Two spinless fermions in a tilted box, in one dimension

Two spinless fermions (ħ = m = 1) move in the continuum between hard walls at x = ±6, in the potential v(x) = 0.05x. They have the Rydberg-dressed repulsion w(r) = 1/[1 + (r/2)⁶]. E is the lowest level, and E′ the second level.

Bounds, including those on one-particle levels, are rounded outwards (lower ones down, upper ones up). Gaps come from the printed numbers.

The lowest one-particle levels are:
orbital | free wavenumber | energy to first order in v | certified at least
1 | (1/12)π | 0.0343 + 0 | −0.0482
2 | (1/6)π | 0.1371 + 0 | 0.1425
3 | (1/4)π | 0.3084 + 0 | 0.3257
4 | (1/3)π | 0.5483 + 0 | 0.5605
5 | (5/12)π | 0.8567 + 0 | 0.8649
Dropping w gives E ≥ −0.0482 + 0.1425 = 0.0943.

A preliminary trial state gives E ≤ 0.18. Bazley's inequality w ≥ P[P(w + c)⁻¹P]⁻¹P − c holds for any projection P and shift c > 0. If P keeps the orbital products with energy under the cutoff 0.18 + c, all others stay at or above 0.18, and a finite matrix gives the bound. For the orbitals (1,2) alone, ⟨w⟩ ≈ 0.329 − 0.182 ≈ 0.147 would become 1/12.11 − 0.05 ≈ 0.033 at c = 0.05. The cutoff 0.23 keeps one state and gives 0.127. The final trial state's main configurations in the first eight orbitals have these uncertified weights.
orbitals | energy | in that matrix's lowest state | in the final trial state
(1,2) | −0.0482 + 0.1425 = 0.0943 | 1.0000 | 0.8713
(1,3) | −0.0482 + 0.3257 = 0.2775 | left out | 0.0862
(2,3) | 0.1425 + 0.3257 = 0.4682 | left out | 0.0291
(2,4) | 0.1425 + 0.5605 = 0.7030 | left out | 0.0060
(3,4) | 0.3257 + 0.5605 = 0.8862 | left out | 0.0035
(1,5) | −0.0482 + 0.8649 = 0.8167 | left out | 0.0010
(1,4) | −0.0482 + 0.5605 = 0.5123 | left out | 0.0008
all others | – | under 0.0005 | 0.0021

Rayleigh–Ritz gives upper bounds, and gaps are relative to w's effect, 0.0770.
c | cutoff | states | lower | upper | gap | time
0.05 | 0.23 | 1 | 0.12 | 0.25 | 169% | 20 ms
0.3 | 0.48 | 3 | 0.160 | 0.185 | 32% | 20 ms
1 | 1.18 | 8 | 0.1704 | 0.1744 | 5.2% | 20 ms
3 | 3.18 | 29 | 0.17127 | 0.17141 | 0.18% | 30 ms
10 | 10.18 | 103 | 0.1713368 | 0.1713398 | 0.0039% | 30 ms
So 0.1713368 ≤ E ≤ 0.1713398. The trial state has ⟨w⟩ ≈ 0.0400 and largest natural occupations 0.991, 0.991, 0.009, 0.009.

The same method encloses the other states.
state | bound without w | main orbitals and weight | lower | upper | minus E
second level | 0.2775 | (1,3), 78% | 0.3833409 | 0.3833458 | [0.2120011, 0.2120090]
third level | 0.4682 | (2,3), 87% | 0.5763852 | 0.5763932 | [0.4050454, 0.4050564]

Other repulsions give:
w | E | E′ − E
0.1/[1 + (r/2)⁶] | [0.10798, 0.10799] | [0.18542, 0.18544]
0.25/[1 + (r/2)⁶] | [0.12457, 0.12458] | [0.18975, 0.18978]
0.5/[1 + (r/2)⁶] | [0.14516, 0.14517] | [0.19781, 0.19783]
1.5/[1 + (r/2)⁶] | [0.18776, 0.18777] | [0.22244, 0.22246]